Weighted clusters for a compass-type model on a partly bond-decorated square-octagon lattice, K = (1, 1)

Spins 1/2 with Pauli matrices σ = (X, Y, Z) sit on the infinite square-octagon lattice with an extra site on each bond of one kind. Its 2D cell has eight sites (A1 to A4, B1 to B4), and A4(0,−1) is A4 shifted by (0,−1) cells. Each cell's ten bonds form two symmetry classes:
class 1, K₁ = 1: x-bonds A1–B1, A2–B3, A3–B2, A4–B4; y-bonds A1–B2, A2–B1, A3–B4, A4–B3 (making octagons)
class 2, K₂ = 1: z-bonds A1–A4(0,−1), A2–A3(−1,0) (original bonds, making dimers)
H = Σ K σᵞᵢσᵞⱼ counts each bond once. Here γ is the bond's own axis. Bound the ground-state energy per site, e.

Bounds are rounded outwards (lower ones down, upper ones up), and a tiny safety margin can shift even round values. Gaps and percentages come from the printed numbers.

Let k₁, k₂ be the means of ⟨σᵞσᵞ⟩ over each class. Then e = k₁ + 0.25 k₂. A symmetry that permutes the bonds' axes permutes X, Y and Z with them, by a rotation that includes time reversal if the permutation is odd. A site's half of its bonds splits by axis into anticommuting sums, with norms (0.5, 0.5, 0.5) at A1 and (0.5, 0.5) at B1. Their squares add, so e ≥ −(1/2)√(0.5² + 0.5² + 0.5²) − (1/2)√(0.5² + 0.5²) ≥ −0.7866.

Any state bounds e from above. These repeat a unit along the given cell vectors, perhaps with commuting or disjoint gates on top, so that interval arithmetic can evaluate them on the infinite lattice.
optimized unit | repeated by | e ≤
eight unentangled spins | (1,0) (0,1) | −0.5 + 10⁻⁶
eight spins with 10 commuting gates exp(−iθSᶻSᶻ), one a bond, in local axes | (1,0) (0,1) | −0.6712
one 16-site cluster | (1,1) (1,−1) | −0.6673
one 16-site cluster joined by three 4-site gates | (1,0) (0,2) | −0.7011

For Anderson's cluster bound, spread one cell's total couplings, 8 for k₁ and 2 for k₂, over the matching terms in a cluster, to make an operator W. Averaged over its symmetry copies, ⟨W⟩ = 8e in the ground state, so e ≥ λ/8 for its lowest eigenvalue λ. The weights can be tuned, and other terms added with weights that cancel over equivalent places, since neither changes that average. These are six of 45 clusters tried with tuned weights, each the best trade-off of bound and simplicity in its size range, except V, picked as a weaker contrast:
I, A1 with its three neighbours: A1, A4(0,−1), B1, B2
II, B1 with its two neighbours and four further sites: B1, A1, A2, B2, B3, A3(−1,0), A4(0,−1)
III, B1 with its two neighbours and six further sites: B1, A1, A2, B2, B3, A3(−1,0), A4(0,−1), B2(−1,0), B3(0,−1)
IV, A1 with its three neighbours and six further sites: A1, A4(0,−1), B1, B2, A2, A3, B3, B4, A2(1,0), A3(−1,0)
V, B1 with its two neighbours and eight further sites: B1, A1, A2, B2, B3, A3(−1,0), A4(0,−1), A3, A4, B4(−1,0), B4(0,−1)
VI, a class-1 octagon with its four neighbours: A1, B1, A2, B3, A4, B4, A3, B2, A1(0,1), A2(1,0), A3(−1,0), A4(0,−1)

The table has certified lower bounds on e, with the number of free weights in brackets. The gap is from a row's best bound to the best trial state's energy, relative to that energy's magnitude, 0.7011.
cluster | sites | bonds by class | equal weights | tuned weights | added pair terms | added four-site terms | gap | seconds
I | 4 | 2+1 | −0.7501 | none free | none free | none free | 7.0% | <0.1
II | 7 | 4+2 | −0.7303 | −0.7213 (1) | −0.7213 (8) | −0.7213 (18) | 2.9% | 0.1
III | 9 | 6+2 | −0.8282 | −0.7213 (2) | −0.7213 (15) | not run | 2.9% | 0.4
IV | 10 | 6+3 | −0.7215 | −0.7127 (3) | −0.7127 (39) | not run | 1.7% | 0.8
V | 11 | 8+2 | −0.8163 | −0.7213 (3) | −0.7213 (34) | not run | 2.9% | 2
VI | 12 | 8+4 | −0.7072 | none free | none free | not run | 0.87% | 0.5
The 10 sites of IV beat the 11 of V by 0.0086.

Number the sites of VI from 1 to 12. Equal weights put 1 for k₁ on 1–2, 1–8, 2–3, 3–4, 4–5, 5–6, 6–7, 7–8; 0.5 for k₂ on 1–12, 3–11, 5–9, 7–10. Interval Cholesky factorization proves W ≥ −5.6569, so e ≥ −0.7072.

So −0.7072 ≤ e ≤ −0.7011, which is 0.2011 to 0.2072 below the unentangled state's −0.5. Diagonalizing 16 sites with periods (1,1) (1,−1) gives an uncertified −0.7071.
uncertified mean | optimum of cluster VI | best trial state | difference × coefficient in e
k₁ | −0.6061 | −0.6091 | −0.0030
k₂ | −0.4041 | −0.3684 | 0.0089
The last column adds up to 0.0059, which differs from cluster VI's gap of 0.0061 owing to rounding.

Retuning cluster IV, without added terms, at other values of K₂ gives these bounds, beside its uncertified means:
K₂ | e ≥ | k₁ | k₂
0.25 | −0.6579 | −0.65 | −0.14
0.5 | −0.6703 | −0.64 | −0.25
0.75 | −0.6890 | −0.62 | −0.34
1.25 | −0.7408 | −0.59 | −0.48
1.5 | −0.7726 | −0.57 | −0.54
2 | −0.8457 | −0.53 | −0.63
Used as a trial state at another K₂, the original ground state has energy e + (0.25 k₂)(K₂ − 1), which can't be below that row's bound. Since e ≤ −0.7011, K₂ = 1.5 gives k₂ ≥ (−0.7726 + 0.7011)/0.125 ≥ −0.572 and K₂ = 0.5 gives k₂ ≤ (−0.6703 + 0.7011)/(−0.125) ≤ −0.246.